Diamagnetism and the Landau bound combined

(a) A particle in the plane has H = Π² + V, where Π = p − A and ħ = 2m = 1. The field curl A is B = 4r², and V = r⁴ − r²/2. Enclose its lowest energy E₀ over all angular momenta.
(b) As in (a), with B = 6r².

Bounds are rounded outwards (lower ones down, upper ones up). Gaps and percentages come from the rounded numbers as printed.

(a) As [Π₁, Π₂] = iB, Π² − B is a square. By the diamagnetic inequality also Π² ≥ div W − W² for any radial field W, with div W = W′ + W/r. Mixing them in shares θ and 1 − θ gives H ≥ U = V + θB + (1 − θ)(div W − W²).

θ = 1 has U = r⁴ + 7r²/2, and so E₀ ≥ 0.

θ = 0 with W = r²/2 + 7r/8 has
  U = r⁴ − r²/2 + (−r⁴/4 − 7r³/8 − 49r²/64 + 3r/2 + 7/4) = 3r⁴/4 − 7r³/8 − 81r²/64 + 3r/2 + 7/4
  U − 7/4 = 3r⁴/4 − 7r³/8 − 81r²/64 + 3r/2 = (3/4)r²(r − 5/4)² + r(r − 39/32)² + 15r/1024 ≥ 0
so E₀ ≥ 7/4 = 1.75.

θ = 1/3 with W = r²/3 + 5r/3 has
  U = r⁴ − r²/2 + (1/3)·4r² + (2/3)(−r⁴/9 − 10r³/9 − 25r²/9 + r + 10/3) = 25r⁴/27 − 20r³/27 − 55r²/54 + 2r/3 + 20/9
  U − 2 = 25r⁴/27 − 20r³/27 − 55r²/54 + 2r/3 + 2/9 = (r − 1)²(25r²/27 + 10r/9 + 2/9) + r²/18 ≥ 0
so E₀ ≥ 2.

Upper bound. Take A azimuthal, of size r³. Radial states see the potential r⁶ + r⁴ − r²/2. Take ψ = (1 + 4r²/3)φ with φ = e^(−5r²/3), so that ψ′/φ = −40r³/9 − 2r/3. Averaging over the normalized φ², ⟨rⁿ⁺²⟩/⟨rⁿ⟩ = 3(n + 2)/20, so ⟨r²⟩ = 3/10, ⟨r⁴⟩ = 9/50, ⟨r⁶⟩ = 81/500, ⟨r⁸⟩ = 243/1250 and ⟨r¹⁰⟩ = 729/2500. Then
  norm = ⟨16r⁴/9 + 8r²/3 + 1⟩ = 8/25 + 4/5 + 1 = 53/25
  kinetic = ⟨1600r⁶/81 + 160r⁴/27 + 4r²/9⟩ = 16/5 + 16/15 + 2/15 = 22/5
  potential = ⟨16r¹⁰/9 + 40r⁸/9 + 25r⁶/9 − r⁴/3 − r²/2⟩ = 324/625 + 108/125 + 9/20 − 3/50 − 3/20 = 1014/625
and E₀ ≤ (22/5 + 1014/625)/(53/25) = 3764/1325 < 2.841.

So 2.000 ≤ E₀ ≤ 2.841, a gap of 32% of ⟨Π²⟩ (2.64). Numerically (uncertified) E₀ ≈ 2.8176. On the same scale the lower bounds 0.000, 1.750 and 2.000 miss it by 107%, 40% and 31%, and the upper by 0.89%.

(b) θ = 1 has U = r⁴ + 11r²/2, and so E₀ ≥ 0.

θ = 0 with W = r²/3 + r has
  U = r⁴ − r²/2 + (−r⁴/9 − 2r³/3 − r² + r + 2) = 8r⁴/9 − 2r³/3 − 3r²/2 + r + 2
  U − 5/3 = 8r⁴/9 − 2r³/3 − 3r²/2 + r + 1/3 = r(r − 9/8)²(8r/9 + 4/3) + (3/8)(r − 11/12)² + 7/384 ≥ 0
so E₀ ≥ 5/3 > 1.666.

θ = 1/2 with W = r²/4 + 5r/2 has
  U = r⁴ − r²/2 + (1/2)·6r² + (1/2)(−r⁴/16 − 5r³/4 − 25r²/4 + 3r/4 + 5) = 31r⁴/32 − 5r³/8 − 5r²/8 + 3r/8 + 5/2
  U − 39/16 = 31r⁴/32 − 5r³/8 − 5r²/8 + 3r/8 + 1/16 = (r − 3/4)²(31r²/32 + 53r/64 + 37/512) + 9r/512 + 179/8192 ≥ 0
so E₀ ≥ 39/16 > 2.437.

Upper bound. Take A azimuthal, of size 3r³/2. Radial states see the potential 9r⁶/4 + r⁴ − r²/2. Take ψ = (1 + 5r²/3)φ with φ = e^(−2r²), so that ψ′/φ = −20r³/3 − 2r/3. Averaging over the normalized φ², ⟨rⁿ⁺²⟩/⟨rⁿ⟩ = (n + 2)/8, so ⟨r²⟩ = 1/4, ⟨r⁴⟩ = 1/8, ⟨r⁶⟩ = 3/32, ⟨r⁸⟩ = 3/32 and ⟨r¹⁰⟩ = 15/128. Then
  norm = ⟨25r⁴/9 + 10r²/3 + 1⟩ = 25/72 + 5/6 + 1 = 157/72
  kinetic = ⟨400r⁶/9 + 80r⁴/9 + 4r²/9⟩ = 25/6 + 10/9 + 1/9 = 97/18
  potential = ⟨25r¹⁰/4 + 185r⁸/18 + 151r⁶/36 − 2r⁴/3 − r²/2⟩ = 375/512 + 185/192 + 151/384 − 1/12 − 1/8 = 963/512
and E₀ ≤ (97/18 + 963/512)/(157/72) = 33499/10048 < 3.334.

So 2.437 ≤ E₀ ≤ 3.334, a gap of 28% of ⟨Π²⟩ (3.21). Numerically (uncertified) E₀ ≈ 3.3052. On the same scale the lower bounds 0.000, 1.666 and 2.437 miss it by 103%, 51% and 27%, and the upper by 0.90%.